The order of the low levels of Li₂⁴⁺ beside two charges −1 (line, R = 0.8 bohr)

Two electrons move in the continuum around fixed point charges: Li(1), X(1), Li(2) and X(2) lie on a line in that order, with spacing R, where R = 0.8. In atomic units Ĥ = h₁ + h₂ + 1/r₁₂, with h = −∇²/2 − 3/r_Li(1) + 1/r_X(1) − 3/r_Li(2) + 1/r_X(2). Energies omit the Coulomb energy among the centres, −3·3/0.8 + 1/1.6 + 9/1.6 − 3/2.4 = −6.25. The point group is C∞v, of whose rotations about the z axis only multiples of 45° are used to sort the states. Levels are numbered 1¹Σ⁺, 2¹Σ⁺, … in each sector. How much of their order can be proved?

Bounds are rounded outwards (lower ones down, upper ones up). Gaps come from the printed numbers.

The states of h below −0.368 are counted by the eigenvalues above 1 of its Birman–Schwinger kernel. Expanding that in 2024 Sturmians, with a bound on the rest, shows that eigenvalue number 32 is at most 0.97, so there are only 31: 11×σ + 6×π + 3×δ + φ. Gaussian orbitals |i⟩ approximate those, and 2×π + 3×σ more allow for correlation. Bounds on their residuals prove h ≥ Σ eᵢ|i⟩⟨i| − 0.368(1 − P), where P projects on all 38. These are the main ones used below, with their radius about the centre of |charge|, their mean inverse distance from each kind of centre (which shows where they sit) and their e:

orbital | √⟨r²⟩ | ⟨1/r_Li(1)⟩ | ⟨1/r_X(1)⟩ | ⟨1/r_Li(2)⟩ | ⟨1/r_X(2)⟩ | e
1σ | 1.15 | 2.83 | 1.21 | 0.72 | 0.45 | −4.779
2σ | 0.866 | 0.79 | 1.20 | 2.79 | 1.10 | −3.929
1π | 1.81 | 0.74 | 0.72 | 0.59 | 0.45 | −1.635
3σ | 2.42 | 0.75 | 0.54 | 0.46 | 0.35 | −1.458
4σ | 2.3 | 0.66 | 0.63 | 0.65 | 0.42 | −1.258

Without repulsion a configuration has its bare energy, the sum of its e. A state with an electron outside P is only known to lie above −4.779 − 0.368 = −5.147, a ceiling on every bound from these orbitals. Bazley's projection restores part of the repulsion: by Cauchy–Schwarz, 1/r₁₂ is at least the operator that is (Q r₁₂ Q)⁻¹ on a set Q of configurations and 0 elsewhere, so that replacement lowers every level. Here Q holds all 1444 products, and the true Ĥ in the same space gives upper bounds (39 s). Each gap is relative to the level's distance below the one-electron ion at −4.775.

level | leading configuration (uncertified) | its bare energy | lower | upper | gap
1¹Σ⁺ | (1σ)² 52% | −4.779 − 4.779 = −9.558 | −8.324 | −8.268 | 1.6%
1³Σ⁺ | 1σ 2σ over 99% | −4.779 − 3.929 = −8.708 | −8.105 | −8.084 | 0.63%
2¹Σ⁺ | 1σ 2σ 51% | −4.779 − 3.929 = −8.708 | −7.731 | −7.591 | 5.0%
3¹Σ⁺ | (2σ)² 91% | −3.929 − 3.929 = −7.858 | −6.451 | −6.271 | 12%
1³Π | 1σ 1π 94% | −4.779 − 1.635 = −6.414 | −5.815 | −5.796 | 1.9%
1¹Π | 1σ 1π 89% | −4.779 − 1.635 = −6.414 | −5.776 | −5.746 | 3.1%
2³Σ⁺ | 1σ 3σ 92% | −4.779 − 1.458 = −6.237 | −5.726 | −5.712 | 1.5%
4¹Σ⁺ | 1σ 3σ 77% | −4.779 − 1.458 = −6.237 | −5.677 | −5.640 | 4.3%
3³Σ⁺ | 1σ 4σ 76% | −4.779 − 1.258 = −6.037 | −5.524 | −5.505 | 2.6%
5¹Σ⁺ | 1σ 4σ 66% | −4.779 − 1.258 = −6.037 | −5.506 | −5.479 | 3.8%

The same calculation puts every other level at −5.331 or above, so exactly 5·1 + 1·2 + 3·3 + 1·6 = 22 states lie lower, counting each level's spin and spatial degeneracy. The proved order is 1¹Σ⁺ < 1³Σ⁺ < 2¹Σ⁺ < 3¹Σ⁺ < 1³Π < 1¹Π < 2³Σ⁺ < 4¹Σ⁺ < {3³Σ⁺, 5¹Σ⁺}, with overlapping enclosures in braces.

Separate Temple–Lehmann bounds with correlated Gaussians narrow 1¹Σ⁺ to [−8.273124, −8.272799], 1³Σ⁺ to [−8.0869768, −8.0869051] and 1³Π to [−5.80151, −5.80023].

Where one configuration makes up at least half of both a triplet and a singlet of the same symmetry, the best of these enclosures test Hund's rule. The means are those of the pure configuration in each spin:

configuration | levels | ⟨r₁₂⟩ | ⟨1/r₁₂⟩ | singlet − triplet | lower level
1σ 2σ | 1³Σ⁺, 2¹Σ⁺ | 1.73, 1.52 | 0.623, 0.884 | [0.3559051, 0.4959768] | triplet
1σ 1π | 1³Π, 1¹Π | 1.79, 1.69 | 0.663, 0.764 | [0.02423, 0.05551] | triplet
1σ 3σ | 2³Σ⁺, 4¹Σ⁺ | 2.08, 2.04 | 0.565, 0.689 | [0.035, 0.086] | triplet
1σ 4σ | 3³Σ⁺, 5¹Σ⁺ | 1.99, 1.94 | 0.610, 0.678 | [−0.001, 0.045] | undecided